Ground-state conditions on ⟨X⟩ for the transverse-field Ising ferromagnet on a bond-depleted square-octagon lattice, J = (−1, −0.3, −1, −0.6), h = 1.2

Spins 1/2 with Pauli matrices X, Y, Z sit on an infinite square-octagon lattice with 1/12 of its bonds removed. Its 2D cell has eight sites (A1 to A4, B1, B2, C1, C2), and A3(−1,0) is A3 shifted by (−1,0) cells. Each cell's eleven bonds form four symmetry classes:
class 1, J₁ = −1: A1–B1, A2–B1, A3–B2, A4–B2 (making three-site paths)
class 2, J₂ = −0.3: A1–C1, A2–C1, A3–C2, A4–C2 (making three-site paths)
class 3, J₃ = −1: B1–B2 (making dimers)
class 4, J₄ = −0.6: A1–A3(−1,0), A2–A4(0,1) (making dimers)
H = Σ J ZᵢZⱼ − h Σ Xᵢ counts each bond once, with h = 1.2. Bound x(A), the mean of ⟨X⟩ over the A sites, from both sides, for every periodic state that has the least energy per site, e.

Bounds and ranges are rounded outwards (lower ends down, upper ends up). Widths and percentages come from the printed numbers.

Let z₁, z₂, z₃, z₄ be the means of ⟨ZZ⟩ over each class and x(A), x(B), x(C) those of ⟨X⟩ over each letter's sites. Then e = −0.5 z₁ − 0.15 z₂ − 0.125 z₃ − 0.15 z₄ − 0.6 x(A) − 0.3 x(B) − 0.3 x(C). A ground state is stationary, ⟨[H, O]⟩ = 0 for any local O. It is also stable, ⟨P†[H, P]⟩ ≥ 0, as no local operator P can lower its energy (Bratteli–Kishimoto–Robinson). Both conditions are linear in the state, so they survive averaging over symmetries.

Call A1 site 0 and its neighbours B1, C1, A3(−1,0) sites 1 to 3. Then
  [H, Z₀]/2i = 1.2 Y₀
  [H, Y₀]/2i = −1.2 Z₀ + X₀Z₁ + 0.3 X₀Z₂ + 0.6 X₀Z₃
For P = aZ₀ + ibY₀, stability reads a²(1.2 x(A)) + 2ab(1.2) + b²(1.2 x(A) + z₁ + 0.3 z₂ + 0.6 z₄) ≥ 0 for all real a and b. So x(A) > 0 and, since |⟨ZZ⟩| ≤ 1, the determinant gives 1.2 x(A)² + 1.9 x(A) ≥ 1.2. That alone proves x(A) ≥ 0.483.
Stationarity of Y₀Z₁, with equivalent strings merged, is
  x(A) + 1.2 ⟨Y₀Y₁⟩ − 1.2 z₁ + 0.3 ⟨X₀Z₁Z₂⟩ + 0.6 ⟨X₀Z₁Z₃⟩ = 0.

Any state bounds e from above. These repeat a unit along the given cell vectors, perhaps with commuting or disjoint gates on top, so that interval arithmetic can evaluate them on the infinite lattice.
optimized unit | repeated by | e ≤
eight unentangled spins | (1,0) (0,1) | −1.3717
eight spins with 11 commuting gates exp(−iθSᶻSᶻ), one a bond, in local axes | (1,0) (0,1) | −1.3856
one 16-site cluster | (1,1) (1,−1) | −1.3858
one 16-site cluster joined by three 4-site gates | (1,0) (0,2) | −1.3891

The matrix ⟨P†Q⟩ over any list of operators is positive semidefinite in every state. A ground state averaged over symmetries keeps its energy, so entries can be equated under translations and 4 point operations, and many vanish or coincide by spin symmetries and time reversal. Optimizing over the remaining entries, or moments, is a semidefinite program, whose dual certificate is verified in interval arithmetic. Lists are centred on A1, B1 and C1, with 1 included, and reach is the sum of an operator's sites' distances from the centre, in bonds. This positivity uses X, Y, Z to reach 3 (39+48+33); H's own bond strings to reach 3 (8+9+6); other Pauli strings on bonds to reach 1 (24+24+16); products of spins two steps apart to reach 2 (63+72+36). Stability uses X, Y, Z to reach 2 (24+27+18); bond strings to reach 1 (27+27+18). The equations come from those short products O of two listed operators whose commutator needs no new moment. Each row minimizes and maximizes x(A), and also e where no trial energy is assumed.
row | constraints | moments | equations | x(A) | width, of the possible 2 | e | seconds for x(A)
1 | positivity, and e at most the unentangled state's | 1174 | 0 | 0.486 to 0.903 | 21% | ≥ −1.3998 | 2
2 | positivity, and e at most the best trial state's | 1174 | 0 | 0.579 to 0.841 | 13% | ≥ −1.3998 | 2
3 | positivity and stationarity, with no trial state | 1174 | 64 | −0.912 to 0.912 | 91% | −1.3993 to 1.3993 | 2
4 | row 3, and stability for P on one site | 1174 | 64 | 0.623 to 0.881 | 13% | −1.3993 to −1.2277 | 3
5 | row 3, and stability for sums of one-site operators | 1198 | 78 | 0.642 to 0.877 | 12% | −1.3993 to −1.2913 | 3
6 | row 5, with bond strings in those sums | 1348 | 154 | 0.683 to 0.865 | 9.1% | −1.3993 to −1.3517 | 6
7 | row 6 without stationarity | 1348 | 0 | 0.676 to 0.878 | 10% | −1.3997 to −1.3429 | 5
8 | row 6, and e at most the best trial state's | 1348 | 154 | 0.683 to 0.787 | 5.2% | ≥ −1.3993 | 6
9 | row 8 with longer lists | 3328 | 435 | 0.691 to 0.777 | 4.3% | ≥ −1.3969 | 51

Row 9 takes H's own bond strings to reach 5 (14+17+11); other Pauli strings on bonds to reach 3 (64+72+48); three-spin products to reach 2 (81+81+27) for positivity and X, Y, Z to reach 3 (39+48+33) for stability. The trial energy alone (row 2) leaves a window of 0.262, stability and stationarity alone (row 6) leave 0.182, and together (row 8) they leave 0.104. With no wavefunction at all, the conditions prove e ≤ −1.3517, which is weaker than even the unentangled state.

The rows' certificates aren't printed. Row 9 gives the best lower bound on e, and a trial state the best upper one. So −1.3969 ≤ e ≤ −1.3891, which is 0.0174 to 0.0252 below the unentangled state's −1.3717. Quantum Monte Carlo on 800 sites at temperature 1/10 gives an uncertified −1.3896 ± 0.0003.
The result is 0.691 ≤ x(A) ≤ 0.777, from row 9. The unentangled state has 0.632, which is ruled out, and the best trial state has 0.701. Row 8 also bounds other symmetry-averaged means:
mean | proved range
z₁ | 0.532 to 0.654
z₂ | 0.227 to 0.284
z₃ | 0.550 to 0.735
ZZ on A1–A2 (2 steps apart) | 0.372 to 0.529
ZZ on A1–B2 (2 steps apart) | 0.387 to 0.607
ZZ on A1–A4 (3 steps apart) | 0.273 to 0.521

At other fields, row 6 needs no trial state to give:
h | x(A) | e | width of e's range, relative to its lower end
0.45 | 0.245 to 0.610 | −0.9990 to −0.7170 | 28%
0.7 | 0.392 to 0.754 | −1.0972 to −0.9129 | 17%
0.95 | 0.539 to 0.817 | −1.2310 to −1.1284 | 8.3%
1.45 | 0.813 to 0.903 | −1.5991 to −1.5804 | 1.2%
1.7 | 0.900 to 0.930 | −1.8205 to −1.8137 | 0.37%
2.2 | 0.955 to 0.959 | −2.2896 to −2.2884 | 0.052%